Certified bond orders and spin densities of a C₉H₉ radical with one square in the Pariser–Parr–Pople model

The molecule is C₉H₉, with the SMILES [CH2]C=CC1=CC(C=C)=C1. Its nine carbons, numbered in that order, have one π orbital each, and the nine bonds are 1–2–…–8, 4–9 and 6–9. The Hamiltonian is H = −t Σ hᵢⱼ + U Σ nᵢ↑nᵢ↓ + Σ Vᵢⱼ(nᵢ − 1)(nⱼ − 1), where hᵢⱼ = Σσ (c†ᵢσ cⱼσ + h.c.) hops along a bond. Here t = 2.4 eV and U = 11.26 eV. The geometry is idealized as flat, with bonds of 1.4 Å, regular rings, radial bonds from the rings and 120° angles in the chains; 1–2–3–4, 2–3–4–5 and 9–6–7–8 are trans. The last sum has each pair of atoms once. At r Å apart, Vᵢⱼ is Ohno's form U/√(1 + (Ur/14.4)²) rounded to 0.01 eV, which at the shortest distances gives 7.59 eV at 1.40 Å, 6.11 eV at 1.98 Å and 5.25 eV at 2.425 Å.

Consider the lowest state of this finite lattice model with nine π electrons and total spin S = Sᶻ = 1/2, or the equal mixture if there are several. We bound its expectation values of 12 local operators X, such as h₇₈, Sᶻ₉, n₉↑n₉↓ and S₇·S₈. A bond's order is ⟨hᵢⱼ⟩/2.

Bounds are rounded outwards (lower ones down, upper ones up, after a tiny safety margin that can shift even round values). Ratios and percentages come from the printed numbers.

The Hückel levels are ±5.510, ±3.722, ±2.620, ±0.873 and 0 eV, so nine free electrons leave an open shell, with one in the orbital at 0 eV. Atom by atom, the frontier orbital is (0, 0, 0, 0, 0.71, 0, 0, 0, −0.71) at 0 eV. A Lanczos vector of spin 1/2 over 15,876 determinants shows that the lowest doublet has ⟨H⟩ ≤ −18.0224 eV, against −16.8857 eV for the best determinant found, a correlation energy of 1.1367 eV. So that doublet's ⟨X⟩ lies between the least and greatest values over all moments that obey its ceiling on ⟨H⟩, make ⟨A†B⟩ a positive semidefinite matrix, and have ⟨A†Z⟩ = 0 for Z = Σnᵢ − 9 and the total Sᶻ − 1/2 and S⁺. They are also invariant under particle–hole conjugation. A and B run over 1, cᵢσ, nᵢ, nᵢ↑nᵢ↓, cᵢ↑cᵢ↓ and the spins Sᵢ and the families below, together with adjoints, spin-rotated images and i ↔ j.

level | added | moments | ⟨H⟩ ≥ | room under the ceiling | room/correlation energy | seconds for all X
1 | nᵢ↓cᵢ↑ on the 9 atoms | 414 | −21.2602 | 3.2378 | 285% | 5.2
2 | c†ᵢσ cⱼσ′ and cᵢσ cⱼσ′ on the 9 bonds | 989 | −19.3079 | 1.2855 | 113% | 34
3 | Sᶻᵢcⱼ↑ + S⁻ᵢcⱼ↓ on the 9 bonds; nᵢcⱼ↑ on the 9 bonds | 1902 | −18.5450 | 0.5226 | 46% | 170
4 | stationarity conditions, ⟨[H, A†B]⟩ = 0, true of any eigenstate, for A and B of the form cᵢ↑ or nᵢ↓cᵢ↑ | 2037 | −18.5424 | 0.5200 | 46% | 230

Each end of each interval on ⟨X⟩ has its own verified certificate.

X | free electrons | level 1 | level 2 | level 3 | level 4 | trial state
h₁₂ | 1.714 | [−0.39, 2.01] | [0.34, 2.00] | [0.914, 1.938] | [0.926, 1.935] | 1.652
h₂₃ | 1.009 | [−0.60, 2.00] | [0.04, 1.84] | [0.311, 1.551] | [0.316, 1.544] | 0.863
h₃₄ | 1.443 | [−0.52, 2.00] | [0.20, 1.85] | [0.719, 1.760] | [0.735, 1.750] | 1.407
h₄₅ | 0.820 | [−0.98, 2.00] | [−0.12, 1.74] | [0.107, 1.465] | [0.182, 1.399] | 0.728
h₇₈ | 1.756 | [−0.28, 2.01] | [0.43, 2.00] | [0.993, 1.948] | [0.994, 1.946] | 1.697
h₇₈ − h₄₅ | 0.936 | [−1.64, 2.81] | [−0.78, 1.89] | [−0.119, 1.662] | [−0.082, 1.582] | 0.969
Sᶻ₆ | 0.000 | [−0.25, 0.47] | [−0.21, 0.35] | [−0.180, 0.235] | [−0.151, 0.189] | −0.064
Sᶻ₉ | 0.250 | [−0.25, 0.51] | [−0.22, 0.47] | [−0.128, 0.433] | [−0.109, 0.387] | 0.278
n₄↑n₄↓ | 0.250 | [0.01, 0.48] | [0.04, 0.40] | [0.097, 0.322] | [0.098, 0.321] | 0.188
n₉↑n₉↓ | 0.188 | [−0.01, 0.50] | [0.01, 0.39] | [0.042, 0.260] | [0.052, 0.250] | 0.127
S₆·S₇ | −0.078 | [−0.70, 0.70] | [−0.53, 0.23] | [−0.366, 0.068] | [−0.365, 0.067] | −0.099
S₇·S₈ | −0.289 | [−0.74, 0.74] | [−0.66, 0.06] | [−0.583, −0.164] | [−0.582, −0.164] | −0.427

No level proves that bond 7–8 has a higher order than 4–5, that the interaction lowers ⟨n₉↑n₉↓⟩, that the interaction lowers ⟨S₇·S₈⟩ or that the spin density on atom 6 is negative, as in the trial state. Subtracting level 4's intervals of h₇₈ and h₄₅ would give [−0.405, 1.764], 1.30 times as wide as bounding the difference itself. Stationarity narrows the intervals by 0.2% for S₇·S₈ up to 18% for Sᶻ₆.

A worse trial state raises the ceiling. At level 3 the interval for h₄₅ then grows like this:

ceiling raised by | room | interval | width/√room
0 | 0.5226 | [0.107, 1.465] | 1.9
0.5 | 1.0226 | [−0.183, 1.695] | 1.9
2 | 2.5226 | [−0.779, 1.976] | 1.7
8 | 8.5226 | [−1.823, 2.001] | 1.3

From the first row to the third, the width goes as the room to the power 0.45, near the ½ expected if the least energy at fixed ⟨X⟩ is quadratic in ⟨X⟩.